Two-dimensional H₂⁺ at a bond length of 0.5 in a trap: finding a lower bound with a short, complete proof

An electron moves in the xz plane around two fixed nuclei on the z axis: A, of charge 1, at z = −0.25, and B, of charge 1, at z = 0.25. Its distances are a from A, b from B and r from the origin. A harmonic trap of frequency 1.5 is centred on the origin. E is the ground-state energy. In atomic units, without the constant Coulomb energy between A and B,
  H = −∇²/2 + V, with V = −1/a − 1/b + 9r²/8.
A large variational calculation gives E ≈ −4.58642 (computed). The task is to prove a lower bound without a basis set.

Use the elliptic coordinates λ = 2(a + b) and μ = 2(a − b), and let p = λ² − μ², so that λ ≥ 1, −1 ≤ μ ≤ 1 and V = 9(−1 + λ² + μ²)/128 − 8λ/p. The lowest state is unique and has no nodes, so it is a function of λ and μ that is even in μ. With Δ = ∇²,
  |∇λ|² = 16(λ² − 1)/p, |∇μ|² = 16(1 − μ²)/p, ∇λ·∇μ = 0, Δλ = 16λ/p, Δμ = −16μ/p.

The local energy of φ = exp(−S) is
  W = Hφ/φ = V + ΔS/2 − |∇S|²/2.
For any state ψ of this form, integration by parts gives ⟨ψ|H − W|ψ⟩ = ∫|∇ψ − ψ∇φ/φ|²/2 ≥ 0, so E ≥ inf W (Barta's inequality). Here S must be finite inside the region. It may have cusps, but no kink across a line, which would add a delta function to W. To be checked by hand, the proof must be short, so allow at most 25 terms in the numerator of W minus a constant, as one fraction in λ and μ. Limits are for ε → 0⁺. Proved bounds are rounded outwards.

A beam search adds simple terms to S one at a time, within that limit, with constants sized from the variational calculation. At each step it keeps up to three forms of S, judged by their gap to the computed E and the length of the numerator, and in all it tries about 180. The steps below retrace the start of the winning form, and show in hindsight that all but the last fall short of the final bound. Each new term is compared with others that are picked afterwards, from those that do clearly worse, or from the best few of those that are too long for the search.

Start with S = αλ, for which
  W = −8α²(λ² − 1)/p + 9(−1 + λ² + μ²)/128 + 8(α − 1)λ/p.
A search over simple configurations finds a few that bound inf W from above.
  At λ = 1 + ε, μ = 1 (at B), εW tends to C₁ = 4α − 4, which must not be negative.
  At λ = 2, μ = 1 (on the axis, 0.25 from B), W is W₁ = −8α² + 16α/3 − 485/96.
So inf W ≤ W₁ + 2C₁ = −8α² + 40α/3 − 1253/96 = −2159/288 − 2(6α − 5)²/9. Whatever the coefficients, that is at most −7.4.

Some candidates for a term βf, with all the coefficients optimized (computed):
  f | terms in the numerator | best β | inf W
  ln(5 + λ² − μ²) | 20 | 0.73 | −5.5
  ln(3 + λ + μ) + ln(3 + λ − μ) | 24 | 2.3 | −7.4
  1/(3 + λ + μ) + 1/(3 + λ − μ) | 48 | −3.5 | −7.6
  μ² | 6 | −0.15 | −4.9
The winning form has f = μ², for which Δf = 32(1 − 2μ²)/p, so that S = αλ + βμ² and
  W = 16β(1 − μ²)/p − 8α²(λ² − 1)/p + 9(−1 + λ² + μ²)/128 + 8(α − 1)λ/p − 16βμ²/p − 32β²μ²(1 − μ²)/p.
A search over simple configurations finds a few that bound inf W from above.
  At λ = 1 + ε, μ = 1 (at B), εW tends to C₁ = 4α − 8β − 4, which must not be negative.
  At λ = 1.5, μ = 2/3 (0.21 from B), W is W₁ = −72α²/13 − 512β²/117 + 432α/65 + 64β/65 − 217219/33280.
So inf W ≤ W₁ + C₁/3 = −72α²/13 − 512β²/117 + 1556α/195 − 328β/195 − 784777/99840, which is concave. Whatever the coefficients, that is at most −4.82.

Some candidates for a term γf, with all the coefficients optimized (computed):
  f | terms in the numerator | best γ | inf W
  μ⁶ | 10 | 0.0024 | −4.86
  ln(λ) | 8 | −0.072 | −4.74
  1/(3 + λ + μ) + 1/(3 + λ − μ) | 49 | 0.61 | −4.73
  λμ⁴ | 13 | 0.0036 | −4.84
  μ⁴/λ | 14 | 0.0074 | −4.83
Another candidate within the limit, ln(3 + λ), does better at this step. But the winning form has f = ln(λ), for which Δf = 16/(λ²p), so that S = αλ + βμ² + γ ln(λ).
The winning form has two more terms, ln(3 + λ²) and μ⁴, which raise inf W to about −4.604 (computed). But no short proof is found beyond this step, so stop here.
This step's optimum has α ≈ 0.795, β ≈ −0.145 and γ ≈ −0.0719. To leave room to round the coefficients, aim for E ≥ −4.76.

Round the coefficients to fractions one at a time, optimizing the rest again. Repeat with larger denominators, and keep the shortest proof found. With S = 0.8λ − 0.15μ² − 0.075 ln(λ),
  p(V + 4.76) = −8λ + 15007λ²/3200 + 9λ⁴/128 − 15007μ²/3200 − 9μ⁴/128
  pΔS/2 = 32λ/5 − 3/(5λ²) + 24μ²/5 − 12/5
  p|∇S|²/2 = 8(4/5 − 3/(40λ))²(λ² − 1) + 18μ²(1 − μ²)/25
The variables separate, as p(W + 4.76) = F + G with
  F = −111/(200λ²) − 24/(25λ) + 203/40 − 16λ/25 − 1377λ²/3200 + 9λ⁴/128
  G = −12/5 − 1951μ²/3200 + 2079μ⁴/3200
Numerically, F is lowest near λ = 1.00, at 2.560, and G near μ = 0.69, at −2.543. As p > 0, it is enough to prove F ≥ 2.55 and G ≥ −2.55.
Clearing the denominators of F,
  N = 3200λ²(F − 2.55) = −1776 − 3072λ + 8080λ² − 2048λ³ − 1377λ⁴ + 225λ⁶
Put λ = 1 + v, with v ≥ 0. Then
  N = 32 + 2786v − 2951v² − 3056v³ + 1998v⁴ + 1350v⁵ + 225v⁶
Rounding each coefficient down gives N ≥ Q, where
  Q = 32 + 2780v − 2960v² − 3060v³ + 1990v⁴ + 1350v⁵ + 225v⁶
    Its terms come closest to cancelling near v = 0.86, so try simple squares, including some that are small there, and choose among them by linear programming:
    = 5v(1 − v)²(391 + 45v³) + 523v²(4 − 5v)²/8 + 8(1 + 25v)(2 − 3v²)² + 25v + 469v⁴/8
Clearing the denominators of G,
  M = 3200(2.55 + G) = 480 − 1951μ² + 2079μ⁴
Using the symmetry, put μ = 1 − v, with 0 ≤ v ≤ 1. Then
  M = 608 − 4414v + 10523v² − 8316v³ + 2079v⁴
Rounding each coefficient down gives M ≥ 2R, where
  R = 304 − 2210v + 5250v² − 4160v³ + 1035v⁴
    Its terms come closest to cancelling near v = 0.33, so try simple squares, including some that are small there, and choose among them by linear programming:
    = 200(1 − 3v)²(1 − v) + 102(1 − 4v + 3v²)² + 2 + 6v + 6v² + 88v³ + 117v⁴
In the final forms, every term is a product of squares and of factors that are nonnegative in the allowed ranges, so W ≥ −4.76 everywhere, and E ≥ −4.76.